Error bounds on the valence population of H in HOO⁻

HOO⁻ lies in the yz plane, with z pointing from O to O′ and H on the +y side. It has O–H = 0.97 Å, O–O′ = 1.52 Å and ∠HOO′ = 98°. Ĥ is the Coulomb Hamiltonian of 14 electrons (4 more are frozen) in 9 orbitals: 3a′² 4a′² 5a′² 1a″² 6a′² 7a′² 2a″² of Hartree–Fock (RHF) in aug-cc-pVDZ, and the 2 virtual combinations closest to the STO-3G space. Its rounded integrals define a finite-basis problem, not the continuum one. Energies are in mEh, with totals counted from E(RHF) = −150.183 Eh. The Fock levels are 3a′ −1101 (63% on O), 4a′ −831 (70% on O′), 5a′ −388 (69% on O), 1a″ −283 (72% on O), 6a′ −251 (60% on O), 7a′ −144 (89% on O′), 2a″ −118 (72% on O′), 8a′ 634 (64% on O′) and 9a′ 818 (60% on H). Percentages are uncertified weights of orbitals on atoms and, below, of vectors in excitations i → a of the RHF determinant (only the largest are listed).

ψ is the lowest of 302 ¹A′ states (in Cs), and A is the valence population of H, the number of electrons in its atomic orbital. Operators are projected on these states. Atomic orbitals are the valence STO-3G functions, projected on the active orbitals and Löwdin-orthogonalized. Enclose ⟨A⟩ in ψ from the means E, a and standard deviations σ, Δ of Ĥ, A in trial states φ: the normalized Møller–Plesset wavefunctions through a given order. A sharp floor under the second level may be used. Bounds are rounded outwards. Widths are taken from the printed bounds; other table entries, intermediate steps and diagnostics use unrounded values.

As an exception, ratios quoted in the text come from the printed numbers. Bounds on sin θ are rounded up, and the worst-case cos θ down.

The one-electron matrix of A has the rounded eigenvalues 0 (×8), 1. Filling the unrounded ones from either end with 7 pairs gives A₋ = 0 ≤ A ≤ A₊ = 2. Shell by shell, RHF gives 2×0.1194 (3a′) + 2×0.0522 (4a′) + 2×0.2032 (5a′) + 2×0.0034 (6a′) + 2×0.0165 (7a′) ≈ 0.789. The determinant's Δ² = 2×0.349² (5a′ → 9a′) + 2×0.268² (3a′ → 9a′) + 2×0.177² (4a′ → 9a′) + 2×0.0996² (7a′ → 9a′) + … ≈ 0.691², and its σ² = 344² is 27% 6a′² → 8a′², 14% 5a′² → 9a′² and 7.4% 5a′ 6a′ → 8a′ 9a′. The second ¹A′ level (91% 7a′ → 8a′), rounded down, is β = 173. A verified Cholesky factorization of Ĥ − β plus a rank-one term proves that only ψ lies below it (this step needs the whole matrix, and is not timed below).

Write ψ = φ cos θ + χ sin θ, with χ ⊥ φ. Any admixture of levels above β adds to the spread of φ's energy, so (Temple, Eckart) tan θ ≤ σ/(β − E), which for order 1 is 106.3/(173 + 63.9): at worst, sin θ = 0.4094 and cos θ = 0.9123. If B ⪰ 0 has mean b in φ, Cauchy–Schwarz gives ⟨B⟩ ≥ ⟨ψ|B|φ⟩²/b ≥ (b cos θ − Δ sin θ)²/b for a positive bracket (Weinhold). Here a = 0.793 and Δ = 0.6470. For B = A the bracket is 0.793×0.9123 − 0.6470×0.4094 = 0.459, so ⟨A⟩ ≥ 0.459²/0.793 ≈ 0.26. For B = 2 − A the bracket is 1.207×0.9123 − 0.6470×0.4094 = 0.836, so ⟨A⟩ ≤ 2 − 0.836²/1.207 ≈ 1.43.

The same steps for each trial state, with the milliseconds taken to find it, give:
φ | dimension | ms | E | σ | a | Δ | sin θ ≤ | lower | upper
RHF | 1 | <0.1 | 0.0 | 344 | 0.789 | 0.691 | 0.894 | A₋ | A₊
order 1 | 76 | 0.4 | −63.9 | 106 | 0.793 | 0.647 | 0.410 | 0.26 | 1.43
order 2 | 302 | 0.5 | −70.5 | 43.0 | 0.801 | 0.633 | 0.174 | 0.57 | 1.05
order 3 | 302 | 0.7 | −71.6 | 19.0 | 0.802 | 0.628 | 0.0777 | 0.70 | 0.91
order 4 | 302 | 0.7 | −71.8 | 8.66 | 0.802 | 0.626 | 0.0354 | 0.757 | 0.848
order 6 | 302 | 0.8 | −71.8 | 1.86 | 0.802 | 0.625 | 0.00760 | 0.792 | 0.813
order 8 | 302 | 0.9 | −71.8 | 0.445 | 0.8026 | 0.625 | 0.00182 | 0.8003 | 0.8049

The RHF value, 0.78945, is first excluded by order 6, and order 8 proves that correlation in this space raises ⟨A⟩ by 0.0108 to 0.0155. The net charge on H, 1 − ⟨A⟩, lies in [0.1951, 0.1997]. The width at order 8 is 35% of 0.0133, the distance from RHF's 0.7894 to the uncertified true 0.8027.

Diagonalization (uncertified) gives E₀ = −71.83 and ⟨A⟩ = 0.80267, and locates the slack. For some of the trial states, the table compares the bound on sin θ that an exact E₀ would allow with the true value, and then shows what the error χ is made of and how much it changes ⟨A⟩:
φ | E − E₀ | Eckart's √((E − E₀)/(β − E₀)) | true sin θ | χ | cosine of χ and (A − a)φ | linear term, sin 2θ ⟨χ, Aφ⟩ | ⟨A⟩ − a
order 1 | 8.0 | 0.19 | 0.083 | 74% doubles | 0.086 | 0.0091 | 0.0097
order 2 | 1.3 | 0.074 | 0.035 | 68% doubles | 0.039 | 0.0017 | 0.0020
order 3 | 0.26 | 0.033 | 0.016 | 65% doubles | 0.035 | 0.00068 | 0.00074
order 4 | 0.053 | 0.015 | 0.0072 | 64% doubles | 0.056 | 0.00051 | 0.00052
order 6 | 0.0027 | 0.0034 | 0.0018 | 72% doubles | 0.093 | 0.00021 | 0.00021

At order 2, the bound on sin θ is 5.0 times the truth: it allows for an error only 245 above E₀, while the root-mean-square excitation is 1240. For order 2, (A − a)φ is 96% singles and χ mainly doubles, and taking the two as parallel overstates the linear term 26-fold.

With order 8's sin θ ≤ 0.00182, the same quantity at some other places is bounded too:
place | range | RHF | a | Δ | lower | upper
O | [4, 8] | 6.4906 | 6.4327 | 0.801 | 6.4297 | 6.4356
O′ | [4, 8] | 6.72 | 6.7647 | 0.575 | 6.7626 | 6.7669

This proves the order H < O < O′.

Varying O–O′, with new orbitals, order 8 gives:
O–O′ | β − E | σ | sin θ ≤ | range | a | Δ | lower | upper
1.30 Å | 435 | 0.268 | 0.000616 | [0, 2] | 0.8137 | 0.624 | 0.8129 | 0.8145
1.52 Å | 245 | 0.445 | 0.00182 | [0, 2] | 0.8026 | 0.625 | 0.8003 | 0.8049
1.80 Å | 133 | 1.22 | 0.00915 | [0, 2] | 0.799 | 0.625 | 0.787 | 0.811
2.10 Å | 76 | 4.02 | 0.0532 | [0, 2] | 0.80 | 0.627 | 0.73 | 0.88
2.40 Å | 43 | 9.89 | 0.226 | [0, 2] | 0.82 | 0.628 | 0.52 | 1.15